Covering a molecule with small reduced density matrices: three C–H σ bonds of the molecule CC(O)B=N with its C1–H6, C1–H7 and C1–H8 bonds stretched to 1.25 Å

The molecule C₂H₆BNO (SMILES CC(O)B=N, with its heavy atoms numbered from the left), with its C1–H6, C1–H7 and C1–H8 bonds stretched from 1.09 to 1.25 Å. We keep 6 electrons in 6 localized RHF/6-31G* orbitals, and freeze the other 32. Filled in the mean field: 1 = σ(C1–H6), 2 = σ(C1–H7), 3 = σ(C1–H8). Empty: 4 = σ*(C1–H6), 5 = σ*(C1–H7), 6 = σ*(C1–H8).

H = Σ h_pq E_pq + ½ Σ (pq|rs)(E_pq E_rs − δ_qr E_ps), where E_pq = a_p†a_q + b_p†b_q, and a and b annihilate up and down electrons. Our bounds are for this finite model, defined by these rounded integrals, with h_pq = h_qp, (pq|rs) = (qp|rs) = (rs|pq) and all others zero. Repulsion integrals under 15 were replaced by their mean field. All energies are in millihartree.
h11 = −2711, h22 = −2709, h33 = −2709, h44 = −2070, h55 = −2073, h66 = −2060, h12 = −128, h13 = −127, h14 = −364, h15 = −56, h16 = −55, h23 = −129, h24 = −56, h25 = −364, h26 = −56, h34 = −56, h35 = −58, h36 = −363, h45 = 25, h46 = 26, h56 = 26
(11|11) = 635, (11|22) = 372, (11|33) = 373, (11|44) = 598, (11|55) = 387, (11|66) = 385, (22|22) = 636, (22|33) = 373, (22|44) = 385, (22|55) = 598, (22|66) = 384, (33|33) = 637, (33|44) = 387, (33|55) = 388, (33|66) = 600, (44|44) = 610, (44|55) = 402, (44|66) = 400, (55|55) = 610, (55|66) = 401, (66|66) = 612
(12|12) = 15, (13|13) = 15, (14|14) = 158, (15|15) = 18, (16|16) = 18, (23|23) = 15, (24|24) = 18, (25|25) = 158, (26|26) = 18, (34|34) = 18, (35|35) = 19, (36|36) = 159, (45|45) = 20, (46|46) = 20, (56|56) = 20
(11|12) = 19, (11|13) = 19, (11|24) = 28, (11|25) = 91, (11|34) = 28, (11|36) = 91, (11|56) = −23, (22|12) = 19, (22|14) = 91, (22|15) = 28, (22|23) = 19, (22|35) = 29, (22|36) = 90, (22|46) = −22, (33|13) = 19, (33|14) = 91, (33|16) = 28, (33|23) = 18, (33|25) = 91, (33|26) = 28, (33|45) = −22, (44|24) = 21, (44|25) = 101, (44|34) = 21, (44|36) = 101, (44|56) = −18, (55|14) = 101, (55|15) = 21, (55|35) = 22, (55|36) = 101, (55|46) = −17, (66|14) = 100, (66|16) = 21, (66|25) = 100, (66|26) = 21, (66|45) = −18
(14|25) = 43, (14|36) = 43, (15|45) = 17, (16|46) = 17, (24|45) = 17, (25|36) = 43, (26|56) = 16, (34|46) = 17, (35|56) = 17

We want to raise a lower bound on the energy E of the lowest singlet by treating small clusters of orbitals exactly. Which clusters should they be, and how much does it matter that they agree where they overlap? The variational 2-RDM (two-electron reduced density matrix) lower bound, or bootstrap, is a semidefinite program. Its unknowns are the one- and two-body moments (expectation values), and it minimizes ⟨H⟩ under conditions that the true state meets. The moments that it finds, the minimizer, need not be those of any state. They can be taken real, and averaged over spin rotations. We start with the sum rules ⟨N⟩ = 6, ⟨E_pq N⟩ = 6⟨E_pq⟩ and ⟨S²⟩ = 0, and with ⟨O†O⟩ ≥ 0 for every O that removes two electrons (the P condition), adds two (Q) or moves one (G). At each step we try several further conditions, and keep the cheapest that gains at least nine tenths as much as the best.

For orbital 1, say, α1 = a1†a1, β1 = b1†b1, α1′ = 1 − α1, n1 = E11, m1 = 2 − n1, S1 is its spin, and z1 and d1 project on zero and double occupation. A configuration lists the number of electrons in each orbital. The upper bound comes from a trial state, here the lowest singlet eigenvector, at −10032.238. Its main configurations, with their weights rounded down, are 222000 95.7%, 220002 1.2%, 202020 1.2%, 022200 1.2%, 112110 0.13%, 121101 0.13%. Numbers are computed in floating point unless they are called proved. Proved bounds are rounded outwards. Unproved energies and gains can be off by 1 in their last digit, as we round them so that they add up. Working uses the printed numbers, an expectation value given without working uses the unrounded moments, and a 0 may be a small number rounded.

Step 1. P, Q and G give −10035.024, which leaves a gap of 2.786. We show a few of the moments, rounded, in units of 10⁻⁴. We mostly pick ones that differ a lot from the trial state's, or that a test below depends on.
moment | meaning | trial state | minimizer
m1m3 | holes in σ(C1–H6) times holes in σ(C1–H8) | 26 | 118
m3n4 | holes in σ(C1–H8) times electrons in σ*(C1–H6) | 29 | 122
n4n6 | electrons in σ*(C1–H6) times electrons in σ*(C1–H8) | 23 | 117
n5n6 | electrons in σ*(C1–H7) times electrons in σ*(C1–H8) | 23 | 113
E53² | a pair from σ(C1–H8) to σ*(C1–H7) | −172 | −503
E65² | a pair from σ*(C1–H7) to σ*(C1–H8) | 41 | 123
E51E42 | electrons from σ(C1–H6) to σ*(C1–H7) and from σ(C1–H7) to σ*(C1–H6) | 391 | 565
Against the trial state, the minimizer changes the terms of H that move no electrons by +3.80. Among the others, it saves most on moving a pair from σ(C1–H8) to σ*(C1–H7) (−0.63), then two electrons from σ(C1–H6) and σ(C1–H7) to σ*(C1–H6) and σ*(C1–H7) (−0.62), then two electrons from σ(C1–H7) and σ(C1–H8) to σ*(C1–H7) and σ*(C1–H8) (−0.61).
With K = n4 + n5 + n6 electrons excited, ⟨K(K − 1)⟩/⟨K⟩ would be 1 for double excitations alone. It is 1.07 in the trial state and 1.66 in the minimizer, whose excitations come in larger bunches.

Erdahl's T1 condition is ⟨O†O + OO†⟩ ≥ 0 for any sum O of products of three annihilators. The three-body terms cancel. T2 is like T1, but for products of a creator followed by two annihilators. The negative eigenvalues of the whole T1 matrix, over spin orbitals, add up to −971 in those units, with most weight on products of the orbitals 136 (6%), 236 (6%), 134 (6%) and 125 (6%). Those of T2 add up to −5237, led by 3†25 (3%), 3†14 (3%), 1†25 (3%) and 2†36 (3%).

To find the numbered tests, we scan thousands of simple inequalities at the minimizer, and pick a few that it breaks, favouring short ones with a large estimated gain.

(1) This tests the amplitude for moving a pair from σ*(C1–H7) to σ*(C1–H8) with the T2 operators u = E56a3 and v = E65a3, writing (u,v) for ⟨u†v + vu†⟩.
(u,u) = ⟨n6 + ½ m3n5 − ½ m3n6 − ½ n5n6 − 2 S5·S6⟩ = 309 + ½(118) − ½(589) − ½(113) − 2(6) = 5
(v,v) = ⟨n5 − ½ m3n5 + ½ m3n6 − ½ n5n6 − 2 S5·S6⟩ = 309 − ½(118) + ½(589) − ½(113) − 2(6) = 476
(u,v) = ⟨E65²⟩ = 123
For O = 4u − v, (O,O) = 16(5) + 476 − 8(123) = −428, which is impossible. The trial state gives 553.

We can ask that a few orbitals have a positive reduced density matrix, with only the electron numbers and spins that the other orbitals can complete. Its higher moments are new unknowns, shared with any other condition on those orbitals.
A condition's cost is its number of Lagrange multipliers: one for an equation or inequality, and r(r + 1)/2 for each spin block with r rows, which makes 2034 for P, Q and G. Its least eigenvalue is that of its matrix at the current minimizer, in the moments' units, with a row for each distinct product of operators. Its gain is the rise in the bound when we add it and solve again. A density matrix has a row for each allowed state. Higher moments are chosen to make the least eigenvalue as large as possible, even where kept conditions share them.
We rank the small sets of orbitals by an estimate of their gain, and try the leading ones and a few others.
condition | cost | least eigenvalue | gain
density matrix of {1,2,4} | 105 | −1.6 | 0.410
density matrix of {2,3,6} | 105 | −1.7 | 0.433
density matrix of {3,5,6} | 105 | −1.5 | 0.353
We keep the density matrix of {2,3,6}, and the gap falls to 2.353.

T2′ extends T2 by letting each of its two squares add its own single annihilators, on any of the same orbitals, to O. Braces limit O to some orbitals. Doublet or quartet limits O to that spin. Occupation probabilities are only the diagonal of a density matrix: each pattern of up and down electrons on the orbitals gets a nonnegative probability. Three-positivity is ⟨O†O⟩ ≥ 0 for every O with terms of degree one and three, with the three-body moments as new unknowns.
How much of that density matrix was needed? Each of these follows from it, and is tried in its place.
condition | cost | least eigenvalue | gain | part of its gain
occupation probabilities of {2,3,6} | 36 | 0.06 | 0.000 | 0%
T1 on {2,3,6} | 37 | −12 | 0.226 | 52%
quartet T2 on {2,3,6} | 45 | −15 | 0.202 | 47%
density matrices of {2,3}, {2,6} and {3,6} | 45 | −1.1 | 0.002 | under 1%
T2′ on {2,3,6} | 606 | −20 | 0.382 | 88%
T1 on {2,3,6} plus T2′ on {2,3,6} | 643 | – | 0.383 | 88%
three-positivity on {2,3,6} | 1094 | −16 | 0.416 | 96%

Step 2.
moment | meaning | trial state | minimizer
m1m2 | holes in σ(C1–H6) times holes in σ(C1–H7) | 26 | 128
m1n5 | holes in σ(C1–H6) times electrons in σ*(C1–H7) | 29 | 134
m3n4 | holes in σ(C1–H8) times electrons in σ*(C1–H6) | 29 | 133
E21² | a pair from σ(C1–H6) to σ(C1–H7) | 37 | 117
E51² | a pair from σ(C1–H6) to σ*(C1–H7) | −160 | −523
⟨K(K − 1)⟩/⟨K⟩ is 1.64, against 1.07 in the trial state.

(2) This tests the amplitude for moving a pair from σ(C1–H6) to σ(C1–H7) with the T2 operators u = E21a4, v = E24a1 and w = E12a4.
(u,u) = ⟨m1 − ½ m1m2 − ½ m1n4 + ½ m2n4 − 2 S1·S2⟩ = 12
(v,v) = ⟨m1 − ½ m1m2 − ½ m1n4 + ½ m2n4 − 2 S2·S4⟩ = 18
(w,w) = ⟨m2 − ½ m1m2 + ½ m1n4 − ½ m2n4 − 2 S1·S2⟩ = 469
(u,v) = ⟨−½ m1 + ¼ m1m2 + ¼ m1n4 − ¼ m2n4 + S1·S2 − S1·S4 + S2·S4⟩ = 7
(u,w) = ⟨E21²⟩ = 117
(v,w) = ⟨−½ E21²⟩ = −59
For O = 7u − 3v − 2w, (O,O) = 49(12) + 9(18) + 4(469) − 42(7) − 28(117) + 12(−59) = −1652, which is impossible. The trial state gives 1905.

(3) This tests the amplitude for moving a pair from σ(C1–H6) to σ(C1–H7) with the T2 operators u = a2†a1a4 and v = b1†b2a4.
(u,u) = ⟨α1α2′α4 + α1′α2α4′⟩ = ⟨½ m1 − ¼ m1m2 − ¼ m1n4 + ¼ m2n4 − ⅓ S1·S2 + ⅓ S1·S4 − ⅓ S2·S4⟩ = ½(308) − ¼(128) − ¼(584) + ¼(125) − ⅓(1) + ⅓(−15) − ⅓(−2) ≈ 2.6
(v,v) = ⟨β1′β2α4 + β1β2′α4′⟩ = ⟨½ m2 − ¼ m1m2 + ¼ m1n4 − ¼ m2n4 − ⅓ S1·S2 + ⅓ S1·S4 − ⅓ S2·S4⟩ = ½(305) − ¼(128) + ¼(584) − ¼(125) − ⅓(1) + ⅓(−15) − ⅓(−2) ≈ 231
(u,v) = ⟨a2†b2†b1a1⟩ = ⟨½ E21²⟩ = ½(117) = 58.5
For O = 6u − v, (O,O) = 36(2.6) + 231 − 12(58.5) ≈ −377, which is impossible. The trial state gives 184.

An independent density matrix keeps its higher moments to itself, which matters only if it has two or more orbitals in common with another.
condition | cost | least eigenvalue | gain if independent | gain
density matrix of {1,2,4} | 105 | −1.8 | – | 0.439
density matrix of {1,2,5} | 105 | −1.5 | – | 0.343
density matrix of {1,3,6} | 105 | −1.6 | 0.286 | 0.287
density matrix of {2,3,5} | 105 | −0.96 | 0.131 | 0.136
density matrix of {3,5,6} | 105 | −0.40 | 0.050 | 0.091
We keep the density matrix of {1,2,4}, and the gap falls to 1.914.

Step 3.
moment | meaning | trial state | minimizer
m1m3 | holes in σ(C1–H6) times holes in σ(C1–H8) | 26 | 132
m1n6 | holes in σ(C1–H6) times electrons in σ*(C1–H8) | 29 | 136
m3n4 | holes in σ(C1–H8) times electrons in σ*(C1–H6) | 29 | 137
E31² | a pair from σ(C1–H6) to σ(C1–H8) | 37 | 120
E43² | a pair from σ(C1–H8) to σ*(C1–H6) | −161 | −517
⟨K(K − 1)⟩/⟨K⟩ is 1.53, against 1.07 in the trial state.

The negative eigenvalues of T1 add up to −736, led by 136 (7%), 134 (7%), 346 (6%) and 245 (6%). Those of T2 add up to −3302, led by 1†36 (4%), 3†14 (4%), 4†36 (4%) and 6†14 (4%).

(4) This tests the amplitude for moving a pair from σ(C1–H6) to σ(C1–H8) with the T2 operators u = b1†a3a6 and v = b3†a1a6.
(u,u) = ⟨β1′α3α6 + β1α3′α6′⟩ = ⟨½ m3 − ¼ m1m3 + ¼ m1n6 − ¼ m3n6 + ⅓ S1·S3 + ⅓ S1·S6 + ⅓ S3·S6⟩ = ½(309) − ¼(132) + ¼(136) − ¼(578) + ⅓(2) + ⅓(−5) + ⅓(−18) = 4
(v,v) = ⟨α1β3′α6 + α1′β3α6′⟩ = ⟨½ m1 − ¼ m1m3 − ¼ m1n6 + ¼ m3n6 + ⅓ S1·S3 + ⅓ S1·S6 + ⅓ S3·S6⟩ = ½(305) − ¼(132) − ¼(136) + ¼(578) + ⅓(2) + ⅓(−5) + ⅓(−18) = 223
(u,v) = ⟨−a3†b3†b1a1⟩ = ⟨−½ E31²⟩ = −½(120) = −60
For O = 4u + v, (O,O) = 16(4) + 223 + 8(−60) = −193, which is impossible. The trial state gives 156.

condition | cost | least eigenvalue | gain if independent | gain
density matrix of {1,2,5} | 105 | −0.50 | 0.069 | 0.078
density matrix of {1,3,4} | 105 | −1.7 | 0.315 | 0.324
density matrix of {1,3,6} | 105 | −1.7 | 0.308 | 0.316
density matrix of {3,4,6} | 105 | −1.4 | 0.222 | 0.233
We keep the density matrix of {1,3,4}, and the gap falls to 1.590.

Step 4.
moment | meaning | trial state | minimizer
m2m3 | holes in σ(C1–H7) times holes in σ(C1–H8) | 26 | 79
m3n4 | holes in σ(C1–H8) times electrons in σ*(C1–H6) | 29 | 88
n4n6 | electrons in σ*(C1–H6) times electrons in σ*(C1–H8) | 23 | 76
E53m2 | an electron from σ(C1–H8) to σ*(C1–H7), times holes in σ(C1–H7) | 1 | 15
E61E43 | electrons from σ(C1–H6) to σ*(C1–H8) and from σ(C1–H8) to σ*(C1–H6) | 387 | 524
Against the trial state, the minimizer changes the terms of H that move no electrons by +3.27. Among the others, it saves most on moving two electrons from σ(C1–H6) and σ(C1–H8) to σ*(C1–H6) and σ*(C1–H8) (−0.54), then two electrons from σ(C1–H6) and σ(C1–H7) to σ*(C1–H6) and σ*(C1–H7) (−0.51), then two electrons from σ(C1–H7) and σ(C1–H8) to σ*(C1–H7) and σ*(C1–H8) (−0.46).
⟨K(K − 1)⟩/⟨K⟩ is 1.39, against 1.07 in the trial state.

(5) This tests the amplitude for moving a pair from σ(C1–H7) to σ(C1–H8) with the T2 operators u = b3†a2a5, v = b5†a2a5 and w = b2†a3a5.
(u,u) = ⟨α2β3′α5 + α2′β3α5′⟩ = ⟨½ m2 − ¼ m2m3 − ¼ m2n5 + ¼ m3n5 + ⅓ S2·S3 + ⅓ S2·S5 + ⅓ S3·S5⟩ = ½(303) − ¼(79) − ¼(566) + ¼(78) + ⅓(−4) + ⅓(−20) + ⅓(3) = 2.75
(v,v) = ⟨α2α5β5′ + α2′α5′β5⟩ = ⟨½ n5 − d5 + ⅔ S2·S5⟩ = ½(303) − 137 + ⅔(−20) ≈ 1.2
(w,w) = ⟨β2′α3α5 + β2α3′α5′⟩ = ⟨½ m3 − ¼ m2m3 + ¼ m2n5 − ¼ m3n5 + ⅓ S2·S3 + ⅓ S2·S5 + ⅓ S3·S5⟩ = ½(307) − ¼(79) + ¼(566) − ¼(78) + ⅓(−4) + ⅓(−20) + ⅓(3) ≈ 249
(u,v) = ⟨b5†b3α2′ − b5†b3α5⟩ = ⟨−½ E53n5 + ⅓ E53m2 − ⅙ E52E23⟩ = −½(1) + ⅓(15) − ⅙(4) ≈ 3.8
(u,w) = ⟨−a3†b3†b2a2⟩ = ⟨−½ E32²⟩ = −½(61) = −30.5
(v,w) = ⟨−a3†b5†b2a2⟩ = ⟨−½ E32E52⟩ = −½(−2) = 1
For O = 9u − 7v + w, (O,O) = 81(2.75) + 49(1.2) + 249 − 126(3.8) + 18(−30.5) − 14(1) ≈ −511, which is impossible. The trial state gives 149.

condition | cost | least eigenvalue | gain if independent | gain
density matrix of {1,2,5} | 105 | −0.55 | 0.071 | 0.081
density matrix of {1,3,6} | 105 | −0.62 | 0.076 | 0.090
density matrix of {2,3,5} | 105 | −0.64 | 0.095 | 0.109
density matrix of {2,5,6} | 105 | −0.47 | 0.033 | 0.047
density matrix of {3,4,6} | 105 | −0.54 | 0.034 | 0.069
We keep the density matrix of {2,3,5}, and the gap falls to 1.481.

Step 5. The unit is now 10⁻⁵.
moment | meaning | trial state | minimizer
d6 | σ*(C1–H8) doubly occupied | 1314 | 1377
m2n4 | holes in σ(C1–H7) times electrons in σ*(C1–H6) | 289 | 797
m3n4 | holes in σ(C1–H8) times electrons in σ*(C1–H6) | 290 | 805
E43E64 | electrons from σ(C1–H8) to σ*(C1–H6) and from σ*(C1–H6) to σ*(C1–H8) | −7 | −191
E51E42 | electrons from σ(C1–H6) to σ*(C1–H7) and from σ(C1–H7) to σ*(C1–H6) | 3912 | 5113
⟨K(K − 1)⟩/⟨K⟩ is 1.34, against 1.07 in the trial state.

The negative eigenvalues of T1 add up to −4677, led by 145 (8%), 146 (8%), 134 (6%) and 125 (6%). Those of T2 add up to −19311, led by 4†36 (3%), 4†25 (3%), 6†14 (3%) and 5†14 (3%).

(6) This tests the amplitude for moving an electron from σ(C1–H8) to σ*(C1–H8) with the T2 operators u = b6†a3a6, v = b3†a3a6 and w = b4†a4a6.
(u,u) = ⟨α3α6β6′ + α3′α6′β6⟩ = ⟨½ n6 − d6 + ⅔ S3·S6⟩ = ½(3042) − 1377 + ⅔(−199) ≈ 11.3
(v,v) = ⟨α3β3′α6 + α3′β3α6′⟩ = ⟨½ m3 − z3 + ⅔ S3·S6⟩ = ½(3055) − 1358 + ⅔(−199) ≈ 37
(w,w) = ⟨α4β4′α6 + α4′β4α6′⟩ = ⟨½ n4 − d4 + ⅔ S4·S6⟩ = ½(3046) − 1368 + ⅔(−21) = 141
(u,v) = ⟨b6†b3α3′ − b6†b3α6⟩ = ⟨−½ E63n6 + ½ E63m3⟩ = −½(−21) + ½(−45) = −12
(u,w) = ⟨−a4†b6†b4a3⟩ = ⟨−⅙ E63n4 − ⅓ E43E64⟩ = −⅙(−8) − ⅓(−191) = 65
(v,w) = ⟨−a3†b4†b3a4⟩ = ⟨⅔ S3·S4⟩ = ⅔(7) ≈ 4.7
For O = 3u + v − w, (O,O) = 9(11.3) + 37 + 141 + 6(−12) − 6(65) − 2(4.7) ≈ −192, which is impossible. The trial state gives 156.

condition | cost | least eigenvalue | gain if independent | gain
density matrix of {1,2,5} | 105 | −5.8 | 0.071 | 0.086
density matrix of {1,3,6} | 105 | −5.8 | 0.070 | 0.086
density matrix of {1,4,5} | 105 | −2.9 | 0.019 | 0.029
density matrix of {2,4,5} | 105 | −5.1 | 0.040 | 0.075
density matrix of {3,4,6} | 105 | −5.1 | 0.039 | 0.075
We keep the density matrix of {1,2,5}, and the gap falls to 1.395.

These five additions cost 525. Leaving out each addition in turn would lose 0.110, 0.125, 0.374, 0.114 and 0.086. For comparison, P, Q and G would leave 1.154 with the density matrices of all triples at a cost of 2100, or 0.485 with all of T1 at a cost of 2695, or 0.061 with all of T2′ at a cost of 30201.

For the conditions that we kept, the Lagrange multipliers write H as a constant plus terms with nonnegative expectation values (a sum-of-squares certificate, too long to print). Rounding them and the trial state, checking in exact arithmetic and rounding the result outwards proves −10033.634 ≤ E ≤ −10032.237.
Evaluating the certificate in the trial state shows where the remaining gap is, rounded so as to add up: 0.095 in P, 0.127 in Q, 0.722 in G, 0.095 in the density matrix of {2,3,6}, 0.071 in the density matrix of {1,2,4}, 0.142 in the density matrix of {1,3,4}, 0.065 in the density matrix of {2,3,5} and 0.078 in the density matrix of {1,2,5}.